Order of two Bloch levels at X in a face-centred cubic lattice with space group F4̄3c

A particle in the infinite continuum has H = −∇² + V, with

V = C₁ + C₂ + 5 C₃ + 1.5 C₄
C₁ = cos 2x + cos 2y + cos 2z
C₂ = cos(2x + 2y) + cos(2x − 2y) + cyclic
C₃ = sin 2x sin 2y sin 2z
C₄ = cos 5x cos 3y cos z − cos 5x cos y cos 3z + cyclic

Lengths are in units of a/2π and energies of (2πħ/a)²/2m, for a cube of side a. Reciprocal vectors G = (h, j, l) have integer entries that are all even or all odd, and |G|² = h² + j² + l².

At Bloch vector k = (1, 0, 0), sector A is odd under (x, y, z) → (x + π, −z, −y) and (−x, −z, y + π). Sector B is even under (−x, −y, z), and odd under (x + π, −z, −y). Bound their lowest levels, E_A and E_B, and Δ = E_B − E_A. “+ cyclic” adds the two images, under x → y → z → x, of all the terms before it in its sum.

Bounds are rounded outwards (lower ones down, upper ones up), and each term in a sum's upper bound is rounded up. Percentages, and bounds on Δ for this V, come from the printed numbers.

Term by term V ≥ −(1×3 + 1×6 + 5×1 + 1.5×6) = −23, and subdividing the cell proves V ≥ v = −5.96.

Sector A has symmetrized waves of kinetic energy 1, 5, 9, …, of which twelve are needed.

function | kinetic energy t | mean square
f₁ = sin x | 1 | 1/2
f₂ = sin x cos 2y + sin x cos 2z | 5 | 1/2
f₃ = sin 3x | 9 | 1/2
f₄ = cos x sin 2y sin 2z | 9 | 1/8
f₅ = sin x cos 2y cos 2z | 9 | 1/8
f₆ = sin 3x cos 2y + sin 3x cos 2z | 13 | 1/2
f₇ = cos 3x sin 2y sin 2z | 17 | 1/8
f₈ = sin 4x cos 3y cos z − sin 4x cos y cos 3z | 26 | 1/4
f₉ = sin 2x cos 5y cos z − sin 2x cos y cos 5z | 30 | 1/4
f₁₀ = sin 2x cos 5y cos 3z − sin 2x cos 3y cos 5z | 38 | 1/4
f₁₁ = sin 4x cos 5y cos z − sin 4x cos y cos 5z | 42 | 1/4
f₁₂ = sin 6x cos 3y cos z − sin 6x cos y cos 3z | 46 | 1/4

C₁f₁ = −(1/2) f₁ + f₂ + (1/2) f₃
C₂f₁ = −f₂ + 2 f₅ + f₆
C₃f₁ = (1/2) f₄ − (1/2) f₇
C₄f₁ = −(1/2) f₈ + (1/2) f₉ + (1/2) f₁₀ − (1/2) f₁₁ + (1/2) f₁₂
Vf₁ = −0.5 f₁ + 0.5 f₃ + 2.5 f₄ + 2 f₅ + f₆ − 2.5 f₇ − 0.75 f₈ + 0.75 f₉ + 0.75 f₁₀ − 0.75 f₁₁ + 0.75 f₁₂

So f₁ has energy θ = 1 − 0.5 = 0.5, and squared couplings (after normalization) w₃ = 0.5² = 0.25, w₄ = 2.5²/4 = 1.5625, w₅ = 2²/4 = 1, w₆ = 1² = 1, w₇ = 2.5²/4 = 1.5625, w₈ = 0.75²/2 = 0.28125, w₉ = 0.75²/2 = 0.28125, w₁₀ = 0.75²/2 = 0.28125, w₁₁ = 0.75²/2 = 0.28125 and w₁₂ = 0.75²/2 = 0.28125. W = V − v is nonnegative with mean 5.46 in f₁, so Cauchy–Schwarz gives W ≥ |Wf₁⟩⟨Wf₁|/⟨f₁, Wf₁⟩ (Aronszajn). This rank-one term lifts the lowest level of −∇² + v from −4.96 to at least E, for any E between that and the next level, −0.96, at which Σ w/(t + v − E) ≤ 5.46²/(E + 4.96) − 5.46. At E = −0.97 the left side is 2.8125/4.01 + 1/8.01 + 1.5625/12.01 + 0.28125/21.01 + 0.28125/25.01 + 0.28125/33.01 + 0.28125/37.01 + 0.28125/41.01 ≤ 0.702 + 0.125 + 0.131 + 0.014 + 0.012 + 0.009 + 0.008 + 0.007 = 1.008 and the right is at least 2.011, so E_A ≥ −0.97. V averages 0.5 in f₄, so f₁ + u f₄ has energy (0.5 + 1.25 u + 2.375 u²)/(1 + 0.25 u²), and u = −0.27 gives E_A ≤ 0.33.

Sector B starts at t = 1, 5, 9, …, of which 13 are needed.

function | t | mean square
g₁ = cos x | 1 | 1/2
g₂ = cos x cos 2y + cos x cos 2z | 5 | 1/2
g₃ = cos 3x | 9 | 1/2
g₄ = cos x cos 2y cos 2z | 9 | 1/8
g₅ = sin x sin 2y sin 2z | 9 | 1/8
g₆ = cos 3x cos 2y + cos 3x cos 2z | 13 | 1/2
g₇ = sin 3x sin 2y sin 2z | 17 | 1/8
g₈ = cos 4x cos 3y cos z − cos 4x cos y cos 3z | 26 | 1/4
g₉ = cos 2x cos 5y cos z − cos 2x cos y cos 5z | 30 | 1/4
g₁₀ = cos 5y cos 3z − cos 3y cos 5z | 34 | 1/2
g₁₁ = cos 2x cos 5y cos 3z − cos 2x cos 3y cos 5z | 38 | 1/4
g₁₂ = cos 4x cos 5y cos z − cos 4x cos y cos 5z | 42 | 1/4
g₁₃ = cos 6x cos 3y cos z − cos 6x cos y cos 3z | 46 | 1/4

C₁g₁ = (1/2) g₁ + g₂ + (1/2) g₃
C₂g₁ = g₂ + 2 g₄ + g₆
C₃g₁ = (1/2) g₅ + (1/2) g₇
C₄g₁ = (1/2) g₈ − (1/2) g₉ + (1/2) g₁₀ + (1/2) g₁₁ − (1/2) g₁₂ + (1/2) g₁₃
Vg₁ = 0.5 g₁ + 2 g₂ + 0.5 g₃ + 2 g₄ + 2.5 g₅ + g₆ + 2.5 g₇ + 0.75 g₈ − 0.75 g₉ + 0.75 g₁₀ + 0.75 g₁₁ − 0.75 g₁₂ + 0.75 g₁₃

Here θ = 1 + 0.5 = 1.5, and w₂ = 2² = 4, w₃ = 0.5² = 0.25, w₄ = 2²/4 = 1, w₅ = 2.5²/4 = 1.5625, w₆ = 1² = 1, w₇ = 2.5²/4 = 1.5625, w₈ = 0.75²/2 = 0.28125, w₉ = 0.75²/2 = 0.28125, w₁₀ = 0.75² = 0.5625, w₁₁ = 0.75²/2 = 0.28125, w₁₂ = 0.75²/2 = 0.28125 and w₁₃ = 0.75²/2 = 0.28125. Now W has mean 6.46, and E = −1.7 lies between −4.96 and −0.96. The sum is 4/0.74 + 2.8125/4.74 + 1/8.74 + 1.5625/12.74 + 0.28125/21.74 + 0.28125/25.74 + 0.5625/29.74 + 0.28125/33.74 + 0.28125/37.74 + 0.28125/41.74 ≤ 5.406 + 0.594 + 0.115 + 0.123 + 0.013 + 0.011 + 0.019 + 0.009 + 0.008 + 0.007 = 6.305, against 6.46²/3.26 − 6.46 ≥ 6.341, so E_B ≥ −1.7. V averages 1.5 in g₂, so g₁ + u g₂ has energy (1.5 + 4 u + 6.5 u²)/(1 + u²), and u = −0.35 gives E_B ≤ 0.80.

So far −2.03 ≤ Δ ≤ 1.77, which leaves the order open. Now let P project on a sector's n functions of least kinetic energy, listed above or not. Ritz's upper bound ignores the rest. Schur's lower bound keeps the couplings to them, but lowers V to −5.96 among them. Aronszajn's lowers W = V + 5.96 ≥ 0 to WP(PWP)⁻¹PW, and also bounds the second level, which Temple's inequality needs.

sector | n | Ritz (upper) | Schur | Aronszajn | Temple | (upper − best lower)/splitting | time
A | 1 | 0.50 | −0.97 | −0.97 | no bound | 369% | 3 ms
A | 5 | 0.20 | −0.12 | −0.09 | −0.83 | 73% | 3 ms
A | 12 | 0.047 | −0.011 | −0.009 | −0.285 | 14% | 4 ms
A | 28 | 0.023 | −0.004 | −0.004 | −0.172 | 6.8% | 8 ms
A | 63 | −0.00021 | −0.00068 | −0.00067 | −0.00641 | 0.12% | 21 ms
A | 139 | −0.000625 | −0.000638 | −0.000638 | −0.000900 | 0.0033% | 74 ms
A | 209 | −0.0006357 | −0.0006374 | −0.0006374 | −0.0006812 | 0.00043% | 0.2 s
B | 1 | 1.50 | −2.30 | −1.70 | no bound | 804% | 3 ms
B | 5 | 0.60 | 0.30 | 0.31 | −0.62 | 73% | 3 ms
B | 12 | 0.474 | 0.379 | 0.383 | −0.035 | 23% | 5 ms
B | 28 | 0.436 | 0.390 | 0.391 | 0.136 | 11% | 9 ms
B | 63 | 0.39821 | 0.39719 | 0.39721 | 0.38526 | 0.25% | 23 ms
B | 139 | 0.397304 | 0.397285 | 0.397285 | 0.396895 | 0.0048% | 66 ms
B | 209 | 0.3972884 | 0.3972862 | 0.3972862 | 0.3972287 | 0.00055% | 0.1 s

Hence 0.3979219 ≤ Δ ≤ 0.3979258, and A is lower. Among all the levels at this k (uncertified), E_A is band 1 and E_B is band 2.

First-order perturbation theory gives Δ = 1. Second order gives 0.5 − 2.8125/8 − 1/12 − 1.5625/16 − 0.28125/25 − 0.28125/29 − 0.28125/37 − 0.28125/41 − 0.28125/45 ≈ −0.074 for A, which is provably too low, by about 18% of |Δ|. For B it gives 1.5 − 4/4 − 2.8125/8 − 1/12 − 1.5625/16 − 0.28125/25 − 0.28125/29 − 0.5625/33 − 0.28125/37 − 0.28125/41 − 0.28125/45 ≈ −0.091, which is provably too low, by about 123% of |Δ|.

By Hellmann–Feynman, ⟨C⟩ is a level's slope in that term's amplitude. The means in the converged states are uncertified, and the last column is proved.

term | mean in f₁ | in state A | in g₁ | in state B | Δ without the term
C₁ | −1/2 | −0.49 | 1/2 | −0.07 | [−0.0107, −0.0106]
C₂ | 0 | −0.35 | 0 | −0.62 | [0.897, 0.898]
C₃ | 0 | −0.10 | 0 | −0.11 | [0.411, 0.412]
C₄ | 0 | −0.06 | 0 | −0.08 | [0.413, 0.414]

Removing C₁ reverses the order.